Uncertainty principles compared for a three-term power-law potential in three dimensions

(a) A particle in three dimensions has H = −∇² + V with V = 2r² + r/2 − 4/r (ħ²/2m = 1). E₀ is its lowest energy with angular momentum ℓ = 1. Find which inequalities for the kinetic energy T bound E₀, and how well.
(b) As in (a), with ℓ = 2.
(c) As in (a), with ℓ = 3.

Bounds are rounded outwards (lower ones down, upper ones up). Gaps and percentages come from the rounded numbers as printed.

(a) Writing ψ = rYf(r), with Y a spherical harmonic, makes f a radial function in 5 dimensions, with ∇²f = f″ + 4f′/r and weight r⁴.

The radial field r^q has divergence (q + 4)r^(q − 1), so Cauchy–Schwarz gives 4T⟨r^(2q)⟩ ≥ (q + 4)²⟨r^(q − 1)⟩². The power means ⟨r^k⟩^(1/k) grow with k.

Hardy, q = −1. T ≥ (9/4)⟨1/r²⟩, so H ≥ U = 2r² + r/2 − 4/r + 9/(4r²), and
  r²(U − 1/8) = 2r⁴ + r³/2 − r²/8 − 4r + 9/4 = (r − 3/4)²(2r² + 7r/2 + 4) + r/32 ≥ 0
gives E₀ ≥ 1/8 > 0.12.

Coulomb, q = 0. With s = 1/⟨1/r⟩, T ≥ 4/s², while ⟨r²⟩ ≥ s², ⟨r⟩ ≥ s and ⟨1/r⟩ = 1/s. So ⟨H⟩ ≥ F = 2s² + s/2 − 4/s + 4/s², and
  s²(F − 62/25) = 2s⁴ + s³/2 − 62s²/25 − 4s + 4 = (s − 1)²(2s² + 9s/2 + 7/8) + (729/200)(s − 25/27)² ≥ 0
gives E₀ ≥ 62/25 = 2.48.

Heisenberg, q = 1. With s = √⟨r²⟩, T ≥ 25/(4s²). But ⟨r⟩ ≤ s and ⟨1/r⟩ ≥ 1/s point the wrong way for r/2 and −4/r, so the minimum of 2s² + s/2 − 4/s + 25/(4s²), about 4.467, is not shown to be a bound. Numerically it lies above E₀.

Sharing T. A share α holds off the attraction, as αT − 4⟨1/r⟩ ≥ −1/α by q = 0, and the rest uses q = 1/2, with s = ⟨r⟩ and T ≥ 81/(16s²). The best share is near 0.47. For α = 1/2 the rest is at least F = 2s² + s/2 + 81/(32s²), and
  s²(F − 5) = 2s⁴ + s³/2 − 5s² + 81/32 = s(s − 1)²(2s + 9/2) + 2(s − 9/8)² ≥ 0
gives E₀ ≥ −2 + 5 = 3.

Upper bound. The mean energy of any trial state is at least E₀. The state f = e^(−a²r²/2) has ⟨rⁿ⁺²⟩/⟨rⁿ⟩ = (n + 5)/(2a²) and ⟨r⟩ = 8/(3√π·a), and kinetic energy 5a²/2. So ⟨H⟩ = 5a²/2 + 5/a² + 4/(3√π·a) − 16a/(3√π), which has a minimum near a = 1.40, and a = 4/3 gives E₀ ≤ 40/9 + 45/16 + 1/√π − 64/(9√π) < 3.81.

So 3.00 ≤ E₀ ≤ 3.81, a gap of 16% of the kinetic energy (5.00). Numerically (uncertified) E₀ ≈ 3.701. On the same scale the lower bounds 0.12, 2.48 and 3.00 miss it by 72%, 24% and 14%, and the upper by 2.2%.

(b) Writing ψ = r²Yf(r), with Y a spherical harmonic, makes f a radial function in 7 dimensions, with ∇²f = f″ + 6f′/r and weight r⁶.

The radial field r^q has divergence (q + 6)r^(q − 1), so Cauchy–Schwarz gives 4T⟨r^(2q)⟩ ≥ (q + 6)²⟨r^(q − 1)⟩².

Hardy, q = −1. T ≥ (25/4)⟨1/r²⟩, so H ≥ U = 2r² + r/2 − 4/r + 25/(4r²), and
  r²(U − 53/12) = 2r⁴ + r³/2 − 53r²/12 − 4r + 25/4 = r(r − 7/6)²(2r + 31/6) + (59/12)(r − 9/8)² + 13r/432 + 7/256 ≥ 0
gives E₀ ≥ 53/12 > 4.41.

Coulomb, q = 0. With s = 1/⟨1/r⟩, T ≥ 9/s², while ⟨r²⟩ ≥ s², ⟨r⟩ ≥ s and ⟨1/r⟩ = 1/s. So ⟨H⟩ ≥ F = 2s² + s/2 − 4/s + 9/s², and
  s²(F − 25/4) = 2s⁴ + s³/2 − 25s²/4 − 4s + 9 = 2(s² + s/8 − 11/6)² + (101/96)(s − 148/101)² + 17/909 ≥ 0
gives E₀ ≥ 25/4 = 6.25.

Heisenberg, q = 1. With s = √⟨r²⟩, T ≥ 49/(4s²). But ⟨r⟩ ≤ s and ⟨1/r⟩ ≥ 1/s point the wrong way for r/2 and −4/r, so the minimum of 2s² + s/2 − 4/s + 49/(4s²), about 7.997, is not shown to be a bound. Numerically it lies above E₀.

Sharing T. A share α holds off the attraction, as αT − 4⟨1/r⟩ ≥ −4/(9α) by q = 0, and the rest uses q = 1/2, with s = ⟨r⟩ and T ≥ 169/(16s²). The best share is near 0.28. For α = 1/4 the rest is at least F = 2s² + s/2 + 507/(64s²), and
  s²(F − 173/20) = 2s⁴ + s³/2 − 173s²/20 + 507/64 = (s − 11/8)²(2s² + 6s + 141/38) + (1089/3040)(s − 35/22)² ≥ 0
gives E₀ ≥ −16/9 + 173/20 = 1237/180 > 6.87.

Upper bound. The state f = e^(−a²r²/2) has ⟨rⁿ⁺²⟩/⟨rⁿ⟩ = (n + 7)/(2a²) and ⟨r⟩ = 16/(5√π·a), and kinetic energy 7a²/2. So ⟨H⟩ = 7a²/2 + 7/a² + 8/(5√π·a) − 64a/(15√π), which has a minimum near a = 1.31, and a = 4/3 gives E₀ ≤ 56/9 + 63/16 + 6/(5√π) − 256/(45√π) < 7.63.

So 6.87 ≤ E₀ ≤ 7.63, a gap of 13% of the kinetic energy (6.03). Numerically (uncertified) E₀ ≈ 7.598. On the same scale the lower bounds 4.41, 6.25 and 6.87 miss it by 53%, 22% and 12%, and the upper by 0.53%.

(c) Writing ψ = r³Yf(r), with Y a spherical harmonic, makes f a radial function in 9 dimensions, with ∇²f = f″ + 8f′/r and weight r⁸.

The radial field r^q has divergence (q + 8)r^(q − 1), so Cauchy–Schwarz gives 4T⟨r^(2q)⟩ ≥ (q + 8)²⟨r^(q − 1)⟩².

Hardy, q = −1. T ≥ (49/4)⟨1/r²⟩, so H ≥ U = 2r² + r/2 − 4/r + 49/(4r²), and
  r²(U − 319/40) = 2r⁴ + r³/2 − 319r²/40 − 4r + 49/4 = 2(r² + r/8 − 9/4)² + (159/160)(r − 230/159)² + 29/636 ≥ 0
gives E₀ ≥ 319/40 = 7.975.

Coulomb, q = 0. With s = 1/⟨1/r⟩, T ≥ 16/s², while ⟨r²⟩ ≥ s², ⟨r⟩ ≥ s and ⟨1/r⟩ = 1/s. So ⟨H⟩ ≥ F = 2s² + s/2 − 4/s + 16/s², and
  s²(F − 289/30) = 2s⁴ + s³/2 − 289s²/30 − 4s + 16 = 2(s² + s/8 − 8/3)² + (s − 4/3)² + s²/480 ≥ 0
gives E₀ ≥ 289/30 > 9.633.

Heisenberg, q = 1. With s = √⟨r²⟩, T ≥ 81/(4s²). But ⟨r⟩ ≤ s and ⟨1/r⟩ ≥ 1/s point the wrong way for r/2 and −4/r, so the minimum of 2s² + s/2 − 4/s + 81/(4s²), about 11.28, is not shown to be a bound. Numerically it lies above E₀.

Sharing T. A share α holds off the attraction, as αT − 4⟨1/r⟩ ≥ −1/(4α) by q = 0, and the rest uses q = 1/2, with s = ⟨r⟩ and T ≥ 289/(16s²). The best share is near 0.19. For α = 1/6 the rest is at least F = 2s² + s/2 + 1445/(96s²), and
  s²(F − 377/32) = 2s⁴ + s³/2 − 377s²/32 + 1445/96 = (s − 13/8)²(2s² + 7s + 91/16) + 103/3072 ≥ 0
gives E₀ ≥ −3/2 + 377/32 = 329/32 > 10.281.

Upper bound. The state f = e^(−a²r²/2) has ⟨rⁿ⁺²⟩/⟨rⁿ⟩ = (n + 9)/(2a²) and ⟨r⟩ = 128/(35√π·a), and kinetic energy 9a²/2. So ⟨H⟩ = 9a²/2 + 9/a² + 64/(35√π·a) − 128a/(35√π), which has a minimum near a = 1.27, and a = 32/25 gives E₀ ≤ 4608/625 + 5625/1024 + 10/(7√π) − 4096/(875√π) < 11.031.

So 10.281 ≤ E₀ ≤ 11.031, a gap of 10% of the kinetic energy (7.29). Numerically (uncertified) E₀ ≈ 11.0196. On the same scale the lower bounds 7.975, 9.633 and 10.281 miss it by 42%, 19% and 10%, and the upper by 0.16%.